Quenched free energy of a disordered frustrated Ising chain

Ising spins ± sit on an infinite chain. A step adds a spin, with weight x if it equals the last one, times y if it differs from the one before that. Steps are independently of type A with (x, y) = (4, 4) or B with (x, y) = (1, 1), equally likely. Bound γ = lim ⟨ln Z⟩/N = −βf per step.

Bounds are rounded outwards (lower ones down, upper ones up), as are the least and greatest ratios below. Gaps come from the printed numbers.

The state is the last two spins, equal or not. From the old state (row) to the new (column), the transfer matrices are A = [4 4; 16 1] and B = [1 1; 1 1].

By Jensen, averaging Z itself bounds γ from above: (1/2)A + (1/2)B = [5 5; 17 2]/2 has the characteristic polynomial 4λ² − 14λ − 75 and top eigenvalue (7 + √349)/4 ≈ 6.4204, so γ ≤ 1.8595. Multiplying each type's matrix by some c > 0 only adds ⟨ln c⟩ to γ, but can improve this annealed bound (Morita). Annealing shifts the types' frequencies to 0.830 and 0.170, and c = (1, 5) counters that. It gives [9 9; 21 6]/2, with eigenvalue (15 + 3√85)/4 ≈ 10.6647, and subtracting (1/2) ln 5 leaves γ ≤ 1.5623. Such weights on runs of 2, 3 and 4 steps give 1.56119, 1.561092 and 1.5610772. From below, ln Z is convex in the entries' logarithms, so each entry may be replaced by its geometric mean: [2 2; 4 1] has eigenvalue 4.3723, and γ ≥ 1.4752.

End the product of matrices with the column e = (2, 3), which doesn't change γ. A step M after the k steps W multiplies Z by a weighted mean of the ratios of WMe's components to We's, whatever came earlier. So the mean logarithms of the least and greatest ratio bound γ.
k = 0: Ae = (20, 35): 10 to 35/3; Be = (5, 5): 5/3 to 5/2. So (1/2) ln 10 + (1/2) ln(5/3) ≤ γ ≤ (1/2) ln(35/3) + (1/2) ln(5/2), or 1.406 ≤ γ ≤ 1.687.
k = 1: AAe = (220, 355): 71/7 to 11; ABe = (40, 85): 2 to 17/7; BAe = (55, 55): 11; BBe = (10, 10): 2. So (1/4) ln(71/7) + (1/2) ln 2 + (1/4) ln 11 ≤ γ ≤ (1/2) ln 11 + (1/4) ln(17/7) + (1/4) ln 2, or 1.525 ≤ γ ≤ 1.595.
k = 2: AAAe = (2300, 3875): 115/11 to 775/71; AABe = (500, 725): 145/71 to 25/11; ABAe = (440, 935): 11; ABBe = (80, 170): 2; BAAe = (575, 575): 115/11; BABe = (125, 125): 25/11; BBAe = (110, 110): 11; BBBe = (20, 20): 2. So 1.551 ≤ γ ≤ 1.571.
k = 3: AAAAe = (24700, 40675): 10.496 to 247/23; AAABe = (4900, 8725): 49/23 to 349/155; AABAe = (5500, 7975): 11; AABBe = (1000, 1450): 2; ABAAe = (4600, 9775): 115/11; ABABe = (1000, 2125): 25/11; ABBAe = (880, 1870): 11; ABBBe = (160, 340): 2; BAAAe = (6175, 6175): 247/23; BAABe = (1225, 1225): 49/23; BABAe = (1375, 1375): 11; BABBe = (250, 250): 2; BBAAe = (1150, 1150): 115/11; BBABe = (250, 250): 25/11; BBBAe = (220, 220): 11; BBBBe = (40, 40): 2. The unrounded ratios give 1.5586 ≤ γ ≤ 1.5635.

Gaps are relative to the plain annealed bound's excess over the last row's midpoint, 0.298.
k | sequences | γ ≥ | γ ≤ | gap | time
3 | 16 | 1.5586 | 1.5635 | 1.6% | <0.01 s
4 | 32 | 1.5604 | 1.5618 | 0.47% | <0.01 s
5 | 64 | 1.56090 | 1.56125 | 0.12% | <0.01 s
6 | 128 | 1.561028 | 1.561121 | 0.031% | <0.01 s
7 | 256 | 1.561062 | 1.561088 | 0.0087% | <0.01 s
8 | 512 | 1.5610716 | 1.5610781 | 0.0022% | <0.01 s
10 | 2,048 | 1.56107465 | 1.56107511 | 0.00015% | 0.01 s

The periodic chain AB = [8 8; 17 17] grows at 1.6094 per step, above γ. Long pure stretches, with eigenvalues (5 + √265)/2 and 2, give 1.5289, below γ.